Barta's bound for the XXZ model on a 15-site fragment of the honeycomb lattice

For 15 spins 1/2, H = Σ (SᵢˣSⱼˣ + SᵢʸSⱼʸ + 2 SᵢᶻSⱼᶻ) over 16 bonds: 1–2, 1–4, 2–5, 3–4, 4–6, 5–7, 6–7, 6–8, 8–9, 9–10, 9–12, 10–13, 11–12, 12–14, 13–15, 14–15. Bound the lowest energy E with total Sᶻ = 1/2, and the step from E to the lowest energy with Sᶻ = 3/2.

Bounds are rounded outwards (lower ones down, upper ones up) unless marked “about”, and the stars' minima are rounded down. Errors and the step's range come from the printed bounds.

Rotating the sublattice {2,4,7,8,10,12,15} by π about z (Marshall) makes every exchange element −1/2, so E ≥ min Hψ/ψ for any ψ > 0 on the 6435 configurations with 7 spins down. If a counts antiparallel bonds, ψ = 1 has Hψ/ψ = 8 − 1.5a. As a is at most 16 and averages 16×2×7×8/(15×14) = 128/15, −16 ≤ E ≤ −4.800.

Take ψ = tᵃ with t = 1.6. Exchanging an antiparallel bond's spins adds −½t^(the change in a) to the diagonal energy. The worst configuration at each a:
a | configurations | down spins of the worst | Hψ/ψ
16 | 1 | {2,4,7,8,10,12,15} | −8 − ½(8t⁻² + 6t⁻³ + 2t⁻⁴) ≥ −10.448
15 | 4 | {2,4,7,9,11,13,14} | −7 − ½(2t⁻¹ + 9t⁻² + 3t⁻³ + t⁻⁴) ≥ −9.826
14 | 26 | {2,4,7,8,10,11,15} | −6 − ½(t² + 1 + 2t⁻¹ + 6t⁻² + 3t⁻³ + t⁻⁴) ≥ −10.020
13 | 86 | {2,4,6,7,10,12,15} | −5 − ½(t³ + 2 + 2t⁻¹ + 7t⁻² + t⁻³) ≥ −10.163
12 | 258 | {2,4,7,8,9,10,15} | −4 − ½(t⁴ + 2 + t⁻¹ + 5t⁻² + 2t⁻³ + t⁻⁴) ≥ −9.887
11 | 656 | {2,4,6,8,11,13,14} | −3 − ½(2t³ + 4 + 2t⁻¹ + 3t⁻²) ≥ −10.307
10 | 974 | {2,6,7,8,11,13,14} | −2 − ½(t⁴ + t³ + 4 + t⁻¹ + 3t⁻²) ≥ −10.224
9 | 1254 | {2,3,5,8,9,12,15} | −1 − ½(2t³ + 3t² + 2 + t⁻¹ + t⁻²) ≥ −10.444
8 | 1258 | {2,3,5,8,9,10,15} | −½(t⁴ + t³ + 3t² + 2 + t⁻²) ≥ −10.361
7 | 936 | {1,4,6,7,10,11,13} | 1 − ½(2t³ + 5t²) ≥ −9.496
6 | 602 | {2,3,5,8,9,10,13} | 2 − ½(t⁴ + t³ + 4t²) ≥ −8.445
5 | 290 | {1,3,4,9,10,11,12} | 3 − ½(t⁴ + 2t³ + 2t²) ≥ −6.933
4 | 74 | {2,5…10} | 4 − ½(2t⁴ + 2t²) ≥ −5.114
3 | 12 | {1,2,4,5,6,7,11} | 5 − ½(t³ + 2t²) ≥ 0.392
2 | 2 | {1,2,4…8} | 6 − ½(t³ + t²) ≥ 2.672
1 | 2 | {1…7} | 7 − ½(t³) ≥ 4.952
So E ≥ −10.448. Raising t worsens the row a = 9, and lowering it a = 16. Numerically, those values of a hold 0.42% and 49% of the true state's weight.

For comparison, a star of d bonds with Sᶻ = m has its lowest level at −Δ/4 − ½√((d+1)²/4 + (Δ² − 1)m²) if |m| ≤ (d − 1)/2, where Δ = 2 is the zz coupling. Its polarized states, at Δd/4, lie higher. H is the sum of the stars of 2 and 3 bonds around {2,4,7,8,10,12,15}, with the minima −0.5 − ½√(1.5² + 3×0.5²) and −0.5 − ½√(2² + 3×1²), so E ≥ −5×1.367 − 2×1.823 = −10.481.

The eigenvector certifies −9.56009 ≤ E ≤ −9.56008. Barta's and Rayleigh's bounds, each optimized, with parameters counted after symmetry and errors relative to that upper end:
  tᵃ (1 parameter): −10.447 (9.3%) and −8.901 (6.9%)
  a factor per bond and site (15 parameters, 0.1 s): −9.981 (4.4%) and −9.290 (2.8%)
  + pairs at distance 2 (26 parameters, 0.4 s): −9.809 (2.6%) and −9.458 (1.1%)
  + all pairs (55 parameters, 1 s): −9.730 (1.8%) and −9.533 (0.28%)
Rayleigh's best t is about 2.173, and at its unrounded value Barta's bound is about −24.5.

With 6 spins down, such functions give [−8.646, −8.324]. So by them alone the step lies between −8.646 + 9.533 = 0.887 and −8.324 + 9.73 = 1.406. That sector's eigenvector certifies [−8.34878, −8.34877], and the two eigenvectors narrow the difference to [1.2113, 1.21132].